# A lower bound from local energies: one C–H σ bond and two lone pairs of thiirane with its C2–H7 bond stretched to 1.25 Å

Thiirane (C₂H₄S, SMILES C1CS1, with its heavy atoms numbered from the left), with its C2–H7 bond stretched from 1.08 to 1.25 Å. We keep 6 electrons in 4 atom-centred combinations of RHF/cc-pVDZ orbitals, and freeze the other 26. They are 1 = s(S), 2 = p(S), 3 = sp(C2→H7), 4 = s(H7). Only the Coulomb integrals (pp|qq) and the larger exchange integrals (pq|pq) are kept, and the mean field of the others is included in h. Off-diagonal elements of h that are smaller than 30 millihartree are dropped.

H = Σ h_pq E_pq + ½ Σ (pq|rs) (E_pq E_rs − δ_qr E_ps), where E_pq = a†_p↑ a_q↑ + a†_p↓ a_q↓. It is defined by these rounded integrals, in units of 10 millihartree, with h_pq = h_qp and (pq|rs) = (qp|rs) = (rs|pq). Any others are zero.
h11 = −252, h22 = −211, h33 = −195, h44 = −163, h23 = 6, h34 = −31
(11|11) = 56, (11|22) = 46, (11|33) = 23, (11|44) = 18, (22|22) = 47, (22|33) = 25, (22|44) = 20, (33|33) = 78, (33|44) = 46, (44|44) = 76
(12|12) = 9

Proved bounds are rounded outwards, and the gaps between them come from the printed numbers. Means, estimates and other approximate numbers below are rounded one at a time, so a list of them can miss its exact total in the last digit, and one that shows as zero may just be small. The bounds and gains that are used to compare choices come from unrounded coefficients, so a proof with rounded ones can differ from them. Choices that are combined are tuned again together, so their gains do not simply add.

The aim is to bound the lowest energy E with three up and three down electrons from below, using only a guess at the sizes of the ground state's amplitudes.

## A trial state

For an upper bound use a Gutzwiller state ψ. Start from the determinant with these molecular orbitals, given as unnormalized combinations of orbitals 1 to 4:
two electrons in each of (1, 0, 0, 0), (0, 10, 0, 1) and (0, 0, 1, 1)
Expand it in occupations of the original orbitals, and multiply each term by g_p for every doubly occupied p, with g = (0.9, 0.9, 0.9, 0.7).
Let z1 be the number of electrons in orbital 1 minus one, m1 its up electrons minus its down electrons, and so on. Summing exactly over the determinants of ψ gives, after rounding,
⟨z⟩ ≈ (1.00, 0.99, 0.10, −0.09)
⟨z²⟩ ≈ (1.00, 0.99, 0.40, 0.39)
The off-diagonal elements of h contribute −60.946 to its energy and the rest of H −785.558, both rounded up, so E ≤ −846.50.

## One square for each pair of determinants

Choose any positive number u_I for each determinant I. If H connects I and J by the element t, take the vector v = u_J |I⟩ ± u_I |J⟩, with the sign of t. The nonnegative operator |t| v v†/(u_I u_J) has that same element, and has |t| u_J/u_I and |t| u_I/u_J on its diagonal. Subtracting one of these for every such pair leaves a diagonal operator, with the values
e_I = H_II − Σ_J |H_IJ| u_J/u_I, summed over J ≠ I.
So E is at least the lowest of these local energies, which is Barta's inequality. The off-diagonal elements of H are the h_pq, for an electron that moves between p and q, and the exchange integrals (pq|pq), for two opposite spins that change places or a pair that moves. Measure the local energies from −797, the lowest H_II, and write a determinant by what each orbital holds.

Taking every u = 1 gives Gershgorin's bound.

The lowest local energies are those of these determinants, and of any with the same sum:
|22↑↓⟩: 0 − 2·31 − 6 = −68
|2220⟩: 20 − 2·31 = −42
|2202⟩: 42 − 2·31 − 2·6 = −32
So E ≥ −797 − 68 = −865. The mean local energy, weighted by u², is about 40.06.
That mean is the energy of u itself when the signs are ignored, so no choice of u can give a bound above it.

## Improving the guess

Raising u for a determinant raises its own local energy and lowers its neighbours'. So u should grow where the local energy is lowest. Take u to be a product of factors g^f, like a Jastrow factor, where each f is a simple function of the occupations. These are the families to try:
- each orbital's charge: z1, z2, z3, z4
- Gutzwiller factors: z1², z2², z3², z4²
- spins across the strong hops: m3 m4
- charges across the strong hops: z3 z4
- both ends of a strong hop charged: z3² z4²
- other pairs of charges: z1 z2, z1 z3, z2 z3, z2 z4
- other coupled spins: m1 m2, m2 m3
A family is promising if it accounts for much of the variation in the local energy. So each round shows the share of its variance, weighted by u², that a least-squares fit gains from the family. But the bound depends only on the lowest local energies, so a family helps only if it tells those determinants from their neighbours. The last column is the lowest local energy with that family added, when all the g are tuned to make it highest (computed, not proved). We take the best by that column, for up to four rounds. After each choice we tune the g with a preference for values near 1, round them, and then adjust them in steps of 0.01 to raise the bound. That preference, as well as the rounding, can leave the bound below the value in the table.

## Round 1

| family | share of the variance | lowest local energy |
| --- | --- | --- |
| each orbital's charge | 96% | −62.5 |
| Gutzwiller factors | 56% | −53.2 |
| spins across the strong hops | 25% | −55.7 |
| charges across the strong hops | 68% | −56.3 |
| both ends of a strong hop charged | 28% | −56.3 |
| other pairs of charges | 73% | −62.5 |
| other coupled spins | 31% | −68.0 |

Take Gutzwiller factors. Tuning, rounding and adjusting the g gives
u = 3.81^(z2²) · 0.69^(z3²) · 1.22^(z4²)

The lowest local energies are those of these determinants, and of any with the same sum, where the ratios are shown rounded:
|22↑↓⟩: 0 − 62·0.8418 − 6·0.1811 ≈ −53.28
|2220⟩: 20 − 62·1.18793 ≈ −53.65
|2↑2↓⟩: 36 − 31·1.768 − 6·5.522 ≈ −51.94
So E ≥ −797 − 53.66 = −850.66. The mean local energy, weighted by u², is about 33.49.

## Round 2

| family | share of the variance | lowest local energy |
| --- | --- | --- |
| each orbital's charge | 60% | −49.5 |
| spins across the strong hops | 0% | −53.2 |
| charges across the strong hops | 55% | −53.1 |
| both ends of a strong hop charged | 0% | −53.2 |
| other pairs of charges | 58% | −49.5 |
| other coupled spins | 0% | −53.2 |

Take each orbital's charge. Tuning, rounding and adjusting the g gives
u = 2.56^(z2²) · 0.95^(z3²) · 0.83^(z4²) · 2.56^(z2) · 0.67^(z3) · 0.59^(z4)

The lowest local energies are those of these determinants, and of any with the same sum, where the ratios are shown rounded:
|22↑↓⟩: 0 − 31·0.8954 − 31·0.6944 − 6·0.0971 ≈ −49.87
|2220⟩: 20 − 62·1.1168 ≈ −49.24
|2↑2↓⟩: 36 − 6·10.2963 − 31·0.7694 ≈ −49.63
So E ≥ −797 − 49.87 = −846.87. The mean local energy, weighted by u², is about −16.61.

## Round 3

| family | share of the variance | lowest local energy |
| --- | --- | --- |
| spins across the strong hops | 0% | −49.5 |
| charges across the strong hops | 0% | −49.5 |
| both ends of a strong hop charged | 0% | −49.5 |
| other pairs of charges | 0% | −49.5 |
| other coupled spins | 0% | −49.5 |

None of these beats the previous table's best by more than 2 millihartree, so stop.

## Where the slack is

The bound is about 0.37 below the upper bound. In ψ the squares account for 0.01 of that, and local energies above the lowest for 0.35. Rounding accounts for the remaining 0.01. A perfect u would give about −846.51 (computed, not proved), which is the lowest energy if every off-diagonal element of H is made negative. That is E itself, to these digits, so the fermions' signs cost nothing here.

## Result

So −846.87 ≤ E ≤ −846.50 is proved for this Hamiltonian. The window is 0.37 wide (about 3.7 millihartree). Diagonalizing in floating point gives E ≈ −846.51, which isn't part of the proof.

# The same method for one C–H σ bond and two lone pairs of thiirane with its C2–H7 bond stretched to 1.55 Å

Thiirane (C₂H₄S, SMILES C1CS1, with its heavy atoms numbered from the left), with its C2–H7 bond stretched from 1.08 to 1.55 Å. We keep 6 electrons in 4 atom-centred combinations of RHF/cc-pVDZ orbitals, and freeze the other 26. They are 1 = s(S), 2 = p(S), 3 = sp(C2→H7), 4 = s(H7). Only the Coulomb integrals (pp|qq) and the larger exchange integrals (pq|pq) are kept, and the mean field of the others is included in h. Off-diagonal elements of h that are smaller than 30 millihartree are dropped.

H = Σ h_pq E_pq + ½ Σ (pq|rs) (E_pq E_rs − δ_qr E_ps), where E_pq = a†_p↑ a_q↑ + a†_p↓ a_q↓. It is defined by these rounded integrals, in units of 10 millihartree, with h_pq = h_qp and (pq|rs) = (qp|rs) = (rs|pq). Any others are zero.
h11 = −251, h22 = −210, h33 = −185, h44 = −155, h23 = 6, h34 = −20
(11|11) = 56, (11|22) = 46, (11|33) = 23, (11|44) = 17, (22|22) = 47, (22|33) = 25, (22|44) = 18, (33|33) = 72, (33|44) = 39, (44|44) = 70
(12|12) = 9

The aim is to bound the lowest energy E with three up and three down electrons from below, using only a guess at the sizes of the ground state's amplitudes.

## A trial state

For an upper bound use a Gutzwiller state ψ. Start from the determinant with these molecular orbitals, given as unnormalized combinations of orbitals 1 to 4:
two electrons in each of (1, 0, 0, 0), (0, 20, −1, 1) and (0, 0, 4, 5)
Expand it in occupations of the original orbitals, and multiply each term by g_p for every doubly occupied p, with g = (1, 0.8, 0.9, 0.5).
Summing exactly over the determinants of ψ gives, after rounding,
⟨z⟩ ≈ (1.00, 0.99, 0.05, −0.04)
⟨z²⟩ ≈ (1.00, 0.99, 0.32, 0.31)
The off-diagonal elements of h contribute −37.98 to its energy and the rest of H −777.85, both rounded up, so E ≤ −815.83.

## One square for each pair of determinants

The off-diagonal elements of H are the h_pq, for an electron that moves between p and q, and the exchange integrals (pq|pq), for two opposite spins that change places or a pair that moves. Measure the local energies from −788, the lowest H_II, and write a determinant by what each orbital holds.

Taking every u = 1 gives Gershgorin's bound.

The lowest local energies are those of these determinants, and of any with the same sum:
|22↑↓⟩: 0 − 2·20 − 6 = −46
|2220⟩: 29 − 2·20 = −11
|2202⟩: 35 − 2·20 − 2·6 = −17
So E ≥ −788 − 46 = −834. The mean local energy, weighted by u², is about 44.06.

## Improving the guess

Take u to be a product of factors g^f, like a Jastrow factor, where each f is a simple function of the occupations. These are the families to try:
- each orbital's charge: z1, z2, z3, z4
- Gutzwiller factors: z1², z2², z3², z4²
- spins across the strong hops: m3 m4
- charges across the strong hops: z3 z4
- both ends of a strong hop charged: z3² z4²
- other pairs of charges: z1 z2, z1 z3, z2 z3, z2 z4
- other coupled spins: m1 m2, m2 m3
The last column is the lowest local energy with that family added, when all the g are tuned to make it highest (computed, not proved).

## Round 1

| family | share of the variance | lowest local energy |
| --- | --- | --- |
| each orbital's charge | 95% | −40.7 |
| Gutzwiller factors | 57% | −28.6 |
| spins across the strong hops | 25% | −32.9 |
| charges across the strong hops | 64% | −35.5 |
| both ends of a strong hop charged | 30% | −35.5 |
| other pairs of charges | 71% | −40.6 |
| other coupled spins | 31% | −46.0 |

Take Gutzwiller factors. Tuning, rounding and adjusting the g gives
u = 3.72^(z2²) · 0.68^(z3²) · 1.02^(z4²)

The lowest local energies are those of these determinants, and of any with the same sum, where the ratios are shown rounded:
|22↑↓⟩: 0 − 40·0.6936 − 6·0.1828 ≈ −28.84
|2220⟩: 29 − 40·1.4418 ≈ −28.67
|2↑2↓⟩: 34 − 6·5.47 − 20·1.50 ≈ −28.82
So E ≥ −788 − 28.85 = −816.85. The mean local energy, weighted by u², is about 33.12.

## Round 2

| family | share of the variance | lowest local energy |
| --- | --- | --- |
| each orbital's charge | 59% | −27.9 |
| spins across the strong hops | 0% | −28.6 |
| charges across the strong hops | 52% | −28.6 |
| both ends of a strong hop charged | 0% | −28.6 |
| other pairs of charges | 56% | −27.9 |
| other coupled spins | 0% | −28.6 |

Take each orbital's charge. Tuning, rounding and adjusting the g gives
u = 2.17^(z2²) · 0.93^(z3²) · 0.73^(z4²) · 2.27^(z2) · 0.68^(z3) · 0.66^(z4)

The lowest local energies are those of these determinants, and of any with the same sum, where the ratios are shown rounded:
|22↑↓⟩: 0 − 20·0.6995 − 20·0.6589 − 6·0.1284 ≈ −27.94
|2220⟩: 29 − 40·1.42965 ≈ −28.19
|2↑2↓⟩: 34 − 6·7.789 − 20·0.762 ≈ −27.97
So E ≥ −788 − 28.19 = −816.19. The mean local energy, weighted by u², is about 1.27.

## Round 3

| family | share of the variance | lowest local energy |
| --- | --- | --- |
| spins across the strong hops | 0% | −27.9 |
| charges across the strong hops | 0% | −27.9 |
| both ends of a strong hop charged | 0% | −27.9 |
| other pairs of charges | 0% | −27.9 |
| other coupled spins | 0% | −27.9 |

None of these beats the previous table's best by more than 2 millihartree, so stop.

## Where the slack is

The bound is about 0.36 below the upper bound. In ψ the squares account for 0.08 of that, and local energies above the lowest for 0.27. Rounding accounts for the remaining 0.01. A perfect u would give about −815.89 (computed, not proved), which is the lowest energy if every off-diagonal element of H is made negative. That is E itself, to these digits, so the fermions' signs cost nothing here.

## Result

So −816.19 ≤ E ≤ −815.83 is proved for this Hamiltonian. The window is 0.36 wide (about 3.6 millihartree). Diagonalizing in floating point gives E ≈ −815.89, which isn't part of the proof.

# The same method for one C–H σ bond and two lone pairs of thiirane with its C2–H7 bond stretched to 2.75 Å

Thiirane (C₂H₄S, SMILES C1CS1, with its heavy atoms numbered from the left), with its C2–H7 bond stretched from 1.08 to 2.75 Å. We keep 6 electrons in 4 atom-centred combinations of RHF/cc-pVDZ orbitals, and freeze the other 26. They are 1 = s(S), 2 = p(S), 3 = sp(C2→H7), 4 = s(H7). Only the Coulomb integrals (pp|qq) and the larger exchange integrals (pq|pq) are kept, and the mean field of the others is included in h. Off-diagonal elements of h that are smaller than 30 millihartree are dropped.

H = Σ h_pq E_pq + ½ Σ (pq|rs) (E_pq E_rs − δ_qr E_ps), where E_pq = a†_p↑ a_q↑ + a†_p↓ a_q↓. It is defined by these rounded integrals, in units of 10 millihartree, with h_pq = h_qp and (pq|rs) = (qp|rs) = (rs|pq). Any others are zero.
h11 = −248, h22 = −206, h33 = −162, h44 = −125, h23 = 6, h34 = −6
(11|11) = 57, (11|22) = 46, (11|33) = 23, (11|44) = 13, (22|22) = 47, (22|33) = 25, (22|44) = 14, (33|33) = 59, (33|44) = 23, (44|44) = 57
(12|12) = 9

The aim is to bound the lowest energy E with three up and three down electrons from below, using only a guess at the sizes of the ground state's amplitudes.

## A trial state

For an upper bound use a Gutzwiller state ψ. Start from the determinant with these molecular orbitals, given as unnormalized combinations of orbitals 1 to 4:
two electrons in each of (1, 0, 0, 0), (0, 20, −3, 3) and (0, −1, 7, 20)
Expand it in occupations of the original orbitals, and multiply each term by g_p for every doubly occupied p, with g = (1, 0.75, 0.75, 0.15).
Summing exactly over the determinants of ψ gives, after rounding,
⟨z⟩ ≈ (1.00, 0.95, −0.02, 0.07)
⟨z²⟩ ≈ (1.00, 0.95, 0.14, 0.12)
The off-diagonal elements of h contribute −9.88 to its energy and the rest of H −747.14, both rounded up, so E ≤ −757.02.

## One square for each pair of determinants

The off-diagonal elements of H are the h_pq, for an electron that moves between p and q, and the exchange integrals (pq|pq), for two opposite spins that change places or a pair that moves. Measure the local energies from −752, the lowest H_II, and write a determinant by what each orbital holds.

Taking every u = 1 gives Gershgorin's bound.

The lowest local energies are those of these determinants, and of any with the same sum:
|22↑↓⟩: 0 − 3·6 = −18
|2202⟩: 29 − 4·6 = 5
|2↑↓2⟩: 32 − 3·6 = 14
So E ≥ −752 − 18 = −770. The mean local energy, weighted by u², is about 47.00.

## Improving the guess

Take u to be a product of factors g^f, like a Jastrow factor, where each f is a simple function of the occupations. These are the families to try:
- each orbital's charge: z1, z2, z3, z4
- Gutzwiller factors: z1², z2², z3², z4²
- spins across the strong hops: m2 m3, m3 m4
- charges across the strong hops: z2 z3, z3 z4
- both ends of a strong hop charged: z2² z3², z3² z4²
- other pairs of charges: z1 z2, z1 z3, z1 z4, z2 z4
- other coupled spins: m1 m2
The last column is the lowest local energy with that family added, when all the g are tuned to make it highest (computed, not proved).

## Round 1

| family | share of the variance | lowest local energy |
| --- | --- | --- |
| each orbital's charge | 92% | −13.0 |
| Gutzwiller factors | 59% | −6.0 |
| spins across the strong hops | 35% | −7.1 |
| charges across the strong hops | 62% | −11.0 |
| both ends of a strong hop charged | 32% | −12.9 |
| other pairs of charges | 82% | −13.0 |
| other coupled spins | 26% | −18.0 |

Take Gutzwiller factors. Tuning, rounding and adjusting the g gives
u = 3.51^(z2²) · 0.72^(z3²) · 0.56^(z4²)

The lowest local energies are those of these determinants, and of any with the same sum, where the ratios are shown rounded:
|22↑↓⟩: 0 − 12·0.403 − 6·0.205 ≈ −6.07
|2↑2↓⟩: 28 − 6·4.875 − 6·0.778 ≈ −5.92
|2↑↓2⟩: 32 − 12·2.527 − 6·1.286 ≈ −6.04
So E ≥ −752 − 6.07 = −758.07. The mean local energy, weighted by u², is about 29.01.

## Round 2

| family | share of the variance | lowest local energy |
| --- | --- | --- |
| each orbital's charge | 37% | −5.1 |
| spins across the strong hops | 0% | −6.0 |
| charges across the strong hops | 35% | −5.1 |
| both ends of a strong hop charged | 0% | −6.0 |
| other pairs of charges | 37% | −5.1 |
| other coupled spins | 0% | −6.0 |

Take each orbital's charge. Tuning, rounding and adjusting the g gives
u = 1.71^(z2²) · 0.86^(z3²) · 0.38^(z4²) · 1.73^(z2) · 0.69^(z3) · 0.82^(z4)

The lowest local energies are those of these determinants, and of any with the same sum, where the ratios are shown rounded:
|22↑↓⟩: 0 − 6·0.388 − 6·0.275 − 6·0.201 ≈ −5.18
|2202⟩: 29 − 12·2.575 − 12·0.271 ≈ −5.15
|2↑↓2⟩: 32 − 6·3.687 − 6·1.904 − 6·0.587 ≈ −5.07
So E ≥ −752 − 5.19 = −757.19. The mean local energy, weighted by u², is about 15.05.

## Round 3

| family | share of the variance | lowest local energy |
| --- | --- | --- |
| spins across the strong hops | 0% | −5.1 |
| charges across the strong hops | 0% | −5.1 |
| both ends of a strong hop charged | 0% | −5.1 |
| other pairs of charges | 0% | −5.1 |
| other coupled spins | 0% | −5.1 |

None of these beats the previous table's best by more than 2 millihartree, so stop.

## Where the slack is

The bound is about 0.17 below the upper bound. In ψ the squares account for 0.07 of that, and local energies above the lowest for 0.09. Rounding accounts for the remaining 0.01. A perfect u would give about −757.07 (computed, not proved), which is the lowest energy if every off-diagonal element of H is made negative. That is E itself, to these digits, so the fermions' signs cost nothing here.

## Result

So −757.19 ≤ E ≤ −757.02 is proved for this Hamiltonian. The window is 0.17 wide (about 1.7 millihartree). Diagonalizing in floating point gives E ≈ −757.07, which isn't part of the proof.